Contact wells on a line

(a) A particle on the line has H = −d²/dx² − Σgᵢδ(x − xᵢ) (ħ²/2m = 1), with g = (3/2, 3, 1/2, 3/2, 3/2) at the points 0, 1, 2, 3, 4. Enclose the lowest energy E₀.
(b) As in (a), with g = (2, 3, 1/2, 3/2, 3/2).
(c) As in (a), with g = (3, 3, 1/2, 3/2, 3/2).

Bounds are rounded outwards (lower ones down, upper ones up). Gaps and percentages come from the rounded numbers as printed.

(a) At fixed values v on the wells, the least ∫(ψ′² + κ²ψ²) is κv·Mv. A stretch of length L adds coth κL to M's diagonal at both ends and −1/sinh κL between them, and a half-line adds 1. So E₀ ≥ −κ² exactly when κM − diag g ≥ 0, and as no off-diagonal entry is positive it is enough that κ(Mv)ᵢ ≥ gᵢvᵢ for one positive v. Rational e^κ makes M rational.

κ = ln 8 gives (coth, 1/sinh) = (65/63, 16/63) for L = 1. With v = (1, 1, 1, 1, 1),
  (16/9) ln 8 ≥ 3/2, as (Mv)₁ = 128/63 − 16/63 = 16/9
  (14/9) ln 8 ≥ 3, as (Mv)₂ = −16/63 + 130/63 − 16/63 = 14/9
  (14/9) ln 8 ≥ 1/2, as (Mv)₃ = −16/63 + 130/63 − 16/63 = 14/9
  (14/9) ln 8 ≥ 3/2, as (Mv)₄ = −16/63 + 130/63 − 16/63 = 14/9
  (16/9) ln 8 ≥ 3/2, as (Mv)₅ = −16/63 + 128/63 = 16/9
so E₀ ≥ −ln²8 > −4.33.

κ = ln 5 gives (coth, 1/sinh) = (13/12, 5/12) for L = 1. With v = (4, 10, 3, 2, 1),
  (25/6) ln 5 ≥ 6, as (Mv)₁ = 25/3 − 25/6 = 25/6
  (75/4) ln 5 ≥ 30, as (Mv)₂ = −5/3 + 65/3 − 5/4 = 75/4
  (3/2) ln 5 ≥ 3/2, as (Mv)₃ = −25/6 + 13/2 − 5/6 = 3/2
  (8/3) ln 5 ≥ 3, as (Mv)₄ = −5/4 + 13/3 − 5/12 = 8/3
  (5/4) ln 5 ≥ 3/2, as (Mv)₅ = −5/6 + 25/12 = 5/4
so E₀ ≥ −ln²5 > −2.60.

κ = ln(9/2) gives (coth, 1/sinh) = (85/77, 36/77) for L = 1. Then v = (1, 3, 1, 0, 0) has Mv = (54/77, 438/77, 62/77, −36/77, 0), and κv·Mv = (54/77 + 1314/77 + 62/77) ln(9/2) < 3/2 + 27 + 1/2 = Σgv². So E₀ ≤ −ln²(9/2) < −2.26.

So −2.60 ≤ E₀ ≤ −2.26, a gap of 14% of |E₀|. Numerically (uncertified) E₀ ≈ −2.483. On the same scale the lower bounds −4.33 and −2.60 miss it by 74% and 4.7%, and the upper by 9.0%.

(b) κ = ln 8 gives (coth, 1/sinh) = (65/63, 16/63) for L = 1. With v = (1, 1, 1, 1, 1),
  (16/9) ln 8 ≥ 2, as (Mv)₁ = 128/63 − 16/63 = 16/9
  (14/9) ln 8 ≥ 3, as (Mv)₂ = −16/63 + 130/63 − 16/63 = 14/9
  (14/9) ln 8 ≥ 1/2, as (Mv)₃ = −16/63 + 130/63 − 16/63 = 14/9
  (14/9) ln 8 ≥ 3/2, as (Mv)₄ = −16/63 + 130/63 − 16/63 = 14/9
  (16/9) ln 8 ≥ 3/2, as (Mv)₅ = −16/63 + 128/63 = 16/9
so E₀ ≥ −ln²8 > −4.33.

κ = ln(11/2) gives (coth, 1/sinh) = (125/117, 44/117) for L = 1. With v = (1, 2, 1, 1, 1),
  (154/117) ln(11/2) ≥ 2, as (Mv)₁ = 242/117 − 88/117 = 154/117
  (412/117) ln(11/2) ≥ 6, as (Mv)₂ = −44/117 + 500/117 − 44/117 = 412/117
  (118/117) ln(11/2) ≥ 1/2, as (Mv)₃ = −88/117 + 250/117 − 44/117 = 118/117
  (18/13) ln(11/2) ≥ 3/2, as (Mv)₄ = −44/117 + 250/117 − 44/117 = 18/13
  (22/13) ln(11/2) ≥ 3/2, as (Mv)₅ = −44/117 + 242/117 = 22/13
so E₀ ≥ −ln²(11/2) > −2.91.

κ = ln 5 gives (coth, 1/sinh) = (13/12, 5/12) for L = 1. Then v = (4, 8, 2, 1, 0) has Mv = (5, 89/6, 7/12, 4/3, −5/12), and κv·Mv = (20 + 356/3 + 7/6 + 4/3) ln 5 < 32 + 192 + 2 + 3/2 = Σgv². So E₀ ≤ −ln²5 < −2.59.

So −2.91 ≤ E₀ ≤ −2.59, a gap of 12% of |E₀|. Numerically (uncertified) E₀ ≈ −2.603. On the same scale the lower bounds −4.33 and −2.91 miss it by 66% and 12%, and the upper by 0.50%.

(c) κ = ln 8 gives (coth, 1/sinh) = (65/63, 16/63) for L = 1. With v = (1, 1, 1, 1, 1),
  (16/9) ln 8 ≥ 3, as (Mv)₁ = 128/63 − 16/63 = 16/9
  (14/9) ln 8 ≥ 3, as (Mv)₂ = −16/63 + 130/63 − 16/63 = 14/9
  (14/9) ln 8 ≥ 1/2, as (Mv)₃ = −16/63 + 130/63 − 16/63 = 14/9
  (14/9) ln 8 ≥ 3/2, as (Mv)₄ = −16/63 + 130/63 − 16/63 = 14/9
  (16/9) ln 8 ≥ 3/2, as (Mv)₅ = −16/63 + 128/63 = 16/9
so E₀ ≥ −ln²8 > −4.33.

κ = ln 6 gives (coth, 1/sinh) = (37/35, 12/35) for L = 1. With v = (4, 4, 1, 1, 1),
  (48/7) ln 6 ≥ 12, as (Mv)₁ = 288/35 − 48/35 = 48/7
  (236/35) ln 6 ≥ 12, as (Mv)₂ = −48/35 + 296/35 − 12/35 = 236/35
  (2/5) ln 6 ≥ 1/2, as (Mv)₃ = −48/35 + 74/35 − 12/35 = 2/5
  (10/7) ln 6 ≥ 3/2, as (Mv)₄ = −12/35 + 74/35 − 12/35 = 10/7
  (12/7) ln 6 ≥ 3/2, as (Mv)₅ = −12/35 + 72/35 = 12/7
so E₀ ≥ −ln²6 > −3.22.

κ = ln(11/2) gives (coth, 1/sinh) = (125/117, 44/117) for L = 1. Then v = (1, 1, 0, 0, 0) has Mv = (22/13, 206/117, −44/117, 0, 0), and κv·Mv = (22/13 + 206/117) ln(11/2) < 3 + 3 = Σgv². So E₀ ≤ −ln²(11/2) < −2.90.

So −3.22 ≤ E₀ ≤ −2.90, a gap of 10% of |E₀|. Numerically (uncertified) E₀ ≈ −3.109. On the same scale the lower bounds −4.33 and −3.22 miss it by 39% and 3.6%, and the upper by 6.7%.